Partition function of an Ising ferromagnet on a random graph

Spins σ = ±1 on sites a to l have H = −ΣJσσ′ over 23 bonds.
J = 1: ad, ag, bi, cd, cg, ci, ck, dk, ej, fg, gj, kl
J = 2: dg
J = 3: bf, bl, ch, cl, dj, ei, ek, gh, il, jl
Bound ln Z at kT = 6.

Bounds are rounded outwards (lower ones down, upper ones up), and the gaps between them come from the printed numbers.

As a trial state, keep only the tree ag, bf, bl, ch, cl, dj, ei, ek, gh, il, jl. Correlations multiply along it, with t₁ = tanh(1/6) = 0.1651, t₂ = tanh(1/3) = 0.3215 and t₃ = tanh(1/2) = 0.4621, so the other bonds' J⟨σσ⟩ are: ad via ghclj, t₁t₃⁵; bi via l, t₃²; cd via lj, t₃³; cg via h, t₃²; ci via l, t₃²; ck via lie, t₃⁴; dg via jlch, 2t₃⁵; dk via jlie, t₃⁵; ej via il, t₃³; fg via blch, t₃⁵; gj via hcl, t₃⁴; kl via ei, t₃³. Gibbs–Bogoliubov adds (3t₃² + 3t₃³ + 2t₃⁴ + 4t₃⁵ + t₁t₃⁵)/T to 12 ln 2 + ln cosh(1/6) + 10 ln cosh(1/2), so ln Z ≥ 9.718. Retuning the tree's correlations gives 9.818, with il moving most, to 0.71.

If a random tree contains each bond with probability ρ, then H is the mean of tree models with couplings J/ρ, and convexity bounds ln Z from above. With the three trees
ag, bf, bl, cg, ch, dj, ej, ek, gj, il, kl
ag, bi, ci, ck, cl, dg, dk, ei, fg, gh, jl
ad, bf, bl, cd, ch, cl, dj, ei, ek, gh, il
equally likely, ln Z ≤ 12 ln 2 + (11/3) ln cosh(1/2) + (2/3) ln cosh(1/4) + 6 ln cosh(3/4) + (1/3) ln cosh(1) + (1/3) ln cosh(3/2) ≤ 10.759. Weighting all spanning trees by Π|J| makes ρ = |J| times the effective resistance: it runs from about 0.22 on cg to about 0.82 on bf. The unrounded values give 10.727.

Any n sites can hold Σρ ≤ n − 1, and within that limit the best ρ evens out |J|/ρ. Taking the densest part each time, and then contracting it, gives the bonds among c, d, e, g, h, i, j, k, l, with Σ|J| = 34 for eight tree bonds; then bf, bi, bl, fg, with Σ|J| = 8 for two tree bonds; then ad, ag, with Σ|J| = 2 for one tree bond. So ln Z ≤ 12 ln 2 + 8 ln cosh(17/24) + 2 ln cosh(2/3) + ln cosh(1/3) ≤ 10.646, whatever the signs.

Splitting Z by the relative signs of some spins merges them into one, which feels the sum of their fields. Each line bounds one branch's ln Z with its own best ρ, after any constant ΣJσσ′/T among the merged spins.
c = j: field 4d + e + 2g + 3h + i + k + 6l; 11 ln 2 + ln cosh(1) + 6 ln cosh(7/9) + 2 ln cosh(2/3) + ln cosh(1/3) ≤ 10.185
c = −j: field −2d − e + 3h + i + k; 11 ln 2 + 9 ln cosh(16/27) + ln cosh(1/3) ≤ 9.175
c = j = g: field a + 6d + e + f + 6h + i + k + 6l; 1/3 + 10 ln 2 + 3 ln cosh(1) + 3 ln cosh(7/9) + 2 ln cosh(2/3) + ln cosh(1/3) ≤ 9.8641
c = j = −g: field −a + 2d + e − f + i + k + 6l; −1/3 + 10 ln 2 + ln cosh(1) + 3 ln cosh(13/18) + 2 ln cosh(2/3) + ln cosh(1/2) + ln cosh(1/3) ≤ 8.3442
c = −j = g: field a − e + f + 6h + i + k; 10 ln 2 + ln cosh(1) + 6 ln cosh(7/12) + 2 ln cosh(1/4) ≤ 8.3949
c = −j = −g: field −a − 4d − e − f + i + k; 10 ln 2 + ln cosh(2/3) + 6 ln cosh(11/18) + ln cosh(1/3) ≤ 8.2504
The table sums Z over these branches and those of further splits, giving each its own retuned tree for the lower bound. The spins are picked greedily for the upper bound, in an untimed search. Gaps are relative to ln Z − 12 ln 2, which by enumeration is 1.773.
spins merged | ln Z ≥ | ln Z ≤ | gap | time
cj | 9.927 | 10.496 | 32% | 0.1 s
cjg | 9.992 | 10.364 | 21% | 0.2 s
cjgb | 10.007 | 10.296 | 16% | 0.3 s
cjgbi | 10.049 | 10.217 | 9.5% | 0.6 s
cjgbik | 10.083 | 10.103 | 1.1% | 0.8 s
cjgbika | 10.090 | 10.091 | 0.056% | 0.2 s

Of eight rings of 3 bonds, none is frustrated; of 16 rings of 4 bonds, none is frustrated. Enumeration gives the levels −44 (×2), −40 (×2), −36 (×2), −34 (×2), … and ln Z = 10.091. Bethe's choice ρ = 1 gives 9.739, which the bounds already show to be too low. At other temperatures, without branching, ln Z is bounded as follows.
T | tree ≥ | exact | reweighted ≤
24 | 8.39 | 8.41 | 8.48
12 | 8.65 | 8.72 | 8.94
3 | 15.76 | 15.80 | 16.19
3/2 | 30.10 | 30.10 | 30.14